The order of the low levels of two electrons on charges 1, 1/2 and 1 (line, R = 3 bohr)

Two electrons move in the continuum around fixed point charges: X(1), X(2) and X(3) lie on a line in that order, with spacing R, where R = 3. In atomic units Ĥ = h₁ + h₂ + 1/r₁₂, with h = −∇²/2 − 1/r_X(1) − (1/2)/r_X(2) − 1/r_X(3). Energies omit the Coulomb energy among the centres, 2·(1/2)/3 + 1/6 = 0.5. The point group is D∞h, of whose rotations about the z axis only multiples of 45° are used to sort the states. Levels are numbered 1¹Σg⁺, 2¹Σg⁺, … in each sector. How much of their order can be proved?

Bounds are rounded outwards (lower ones down, upper ones up). Gaps come from the printed numbers.

The states of h below −0.142 are counted by the eigenvalues above 1 of its Birman–Schwinger kernel. Expanding that in 1518 Sturmians, with a bound on the rest, shows that eigenvalue number 32 is at most 0.971, so there are only 31: 6×σg + 5×σu + 4×πu + 2×πg + 2×δg + δu + φu. Gaussian orbitals |i⟩ approximate those, and 2×πu + 2×σg + πg + 2×σu + δg more allow for correlation. Bounds on their residuals prove h ≥ Σ eᵢ|i⟩⟨i| − 0.142(1 − P), where P projects on all 43. These are the main ones used below, with their radius about the centre of charge, their mean inverse distance from each kind of centre (which shows where they sit) and their e:

orbital | √⟨r²⟩ | ⟨1/r_X(1)⟩ | ⟨1/r_X(2)⟩ | e
1σg | 2.92 | 0.53 | 0.46 | −0.8782
1σu | 3.29 | 0.61 | 0.34 | −0.8250
2σg | 3.00 | 0.42 | 0.60 | −0.5629
1πu | 3.94 | 0.26 | 0.32 | −0.4419
3σg | 5.5 | 0.22 | 0.24 | −0.3568
2σu | 6.5 | 0.22 | 0.20 | −0.3176

Without repulsion a configuration has its bare energy, the sum of its e. A state with an electron outside P is only known to lie above −0.8782 − 0.142 = −1.0202, a ceiling on every bound from these orbitals. Bazley's projection restores part of the repulsion: by Cauchy–Schwarz, 1/r₁₂ is at least the operator that is (Q r₁₂ Q)⁻¹ on a set Q of configurations and 0 elsewhere, so that replacement lowers every level. Here Q holds all 1849 products, and the true Ĥ in the same space gives upper bounds (47 s). Each gap is relative to the level's distance below the one-electron ion at −0.878.

level | leading configuration (uncertified) | its bare energy | lower | upper | gap
1¹Σg⁺ | (1σg)² 61% | −0.8782 − 0.8782 = −1.7564 | −1.519 | −1.516 | 0.47%
1³Σu⁺ | 1σg 1σu 97% | −0.8782 − 0.8250 = −1.7032 | −1.514 | −1.511 | 0.47%
1¹Σu⁺ | 1σg 1σu 71% | −0.8782 − 0.8250 = −1.7032 | −1.265 | −1.251 | 3.8%
2¹Σg⁺ | (1σu)² 37% | −0.8250 − 0.8250 = −1.6500 | −1.254 | −1.241 | 3.6%
1³Σg⁺ | 1σg 2σg 93% | −0.8782 − 0.5629 = −1.4411 | −1.177 | −1.172 | 1.7%
2³Σu⁺ | 1σu 2σg 91% | −0.8250 − 0.5629 = −1.3879 | −1.133 | −1.129 | 1.6%
1³Πu | 1σg 1πu 84% | −0.8782 − 0.4419 = −1.3201 | −1.109 | −1.107 | 0.87%
1¹Πu | 1σg 1πu 76% | −0.8782 − 0.4419 = −1.3201 | −1.094 | −1.092 | 0.93%
1¹Πg | 1σu 1πu 58% | −0.8250 − 0.4419 = −1.2669 | −1.079 | −1.077 | 1.0%
3¹Σg⁺ | 1σg 3σg 51% | −0.8782 − 0.3568 = −1.2350 | −1.074 | −1.068 | 3.2%
1³Πg | 1σu 1πu 62% | −0.8250 − 0.4419 = −1.2669 | −1.073 | −1.070 | 1.6%
2³Σg⁺ | 1σg 3σg 79% | −0.8782 − 0.3568 = −1.2350 | −1.070 | −1.067 | 1.6%
2¹Σu⁺ | 1σg 2σu 45% | −0.8782 − 0.3176 = −1.1958 | −1.061 | −1.056 | 2.8%
3³Σu⁺ | 1σg 2σu 63% | −0.8782 − 0.3176 = −1.1958 | −1.055 | −1.052 | 1.7%
4¹Σg⁺ | 1σg 2σg 31% | −0.8782 − 0.5629 = −1.4411 | −1.055 | −1.041 | 8.6%
3¹Σu⁺ | 1σu 2σg 44% | −0.8250 − 0.5629 = −1.3879 | −1.037 | −1.024 | 8.9%

The same calculation puts every other level at −1.021 or above, so exactly 7·1 + 2·2 + 5·3 + 2·6 = 38 states lie lower, counting each level's spin and spatial degeneracy. The proved order is 1¹Σg⁺ < 1³Σu⁺ < {1¹Σu⁺, 2¹Σg⁺} < 1³Σg⁺ < 2³Σu⁺ < 1³Πu < 1¹Πu < 1¹Πg < {3¹Σg⁺, 1³Πg, 2³Σg⁺} < 2¹Σu⁺ < {3³Σu⁺, 4¹Σg⁺} < 3¹Σu⁺, with overlapping enclosures in braces.

Separate Temple–Lehmann bounds with correlated Gaussians narrow 1¹Σg⁺ to [−1.51708013, −1.51707897], 1³Σu⁺ to [−1.51204172, −1.51203942], 1¹Σu⁺ to [−1.25401373, −1.25400373] and 2¹Σg⁺ to [−1.243528, −1.243505]. That sharpens the order to 1¹Σg⁺ < 1³Σu⁺ < 1¹Σu⁺ < 2¹Σg⁺ < 1³Σg⁺ < 2³Σu⁺ < 1³Πu < 1¹Πu < 1¹Πg < {3¹Σg⁺, 1³Πg, 2³Σg⁺} < 2¹Σu⁺ < {3³Σu⁺, 4¹Σg⁺} < 3¹Σu⁺.

Where one configuration makes up at least half of both a triplet and a singlet of the same symmetry, the best of these enclosures test Hund's rule. The means are those of the pure configuration in each spin:

configuration | levels | ⟨r₁₂⟩ | ⟨1/r₁₂⟩ | singlet − triplet | lower level
1σg 1σu | 1³Σu⁺, 1¹Σu⁺ | 5.46, 2.31 | 0.201, 0.590 | [0.25802569, 0.25803799] | triplet
1σg 1πu | 1³Πu, 1¹Πu | 4.76, 4.35 | 0.246, 0.294 | [0.013, 0.017] | triplet
1σu 1πu | 1³Πg, 1¹Πg | 4.82, 4.75 | 0.243, 0.266 | [−0.009, −0.004] | singlet
1σg 3σg | 2³Σg⁺, 3¹Σg⁺ | 5.90, 5.83 | 0.197, 0.224 | [−0.007, 0.002] | undecided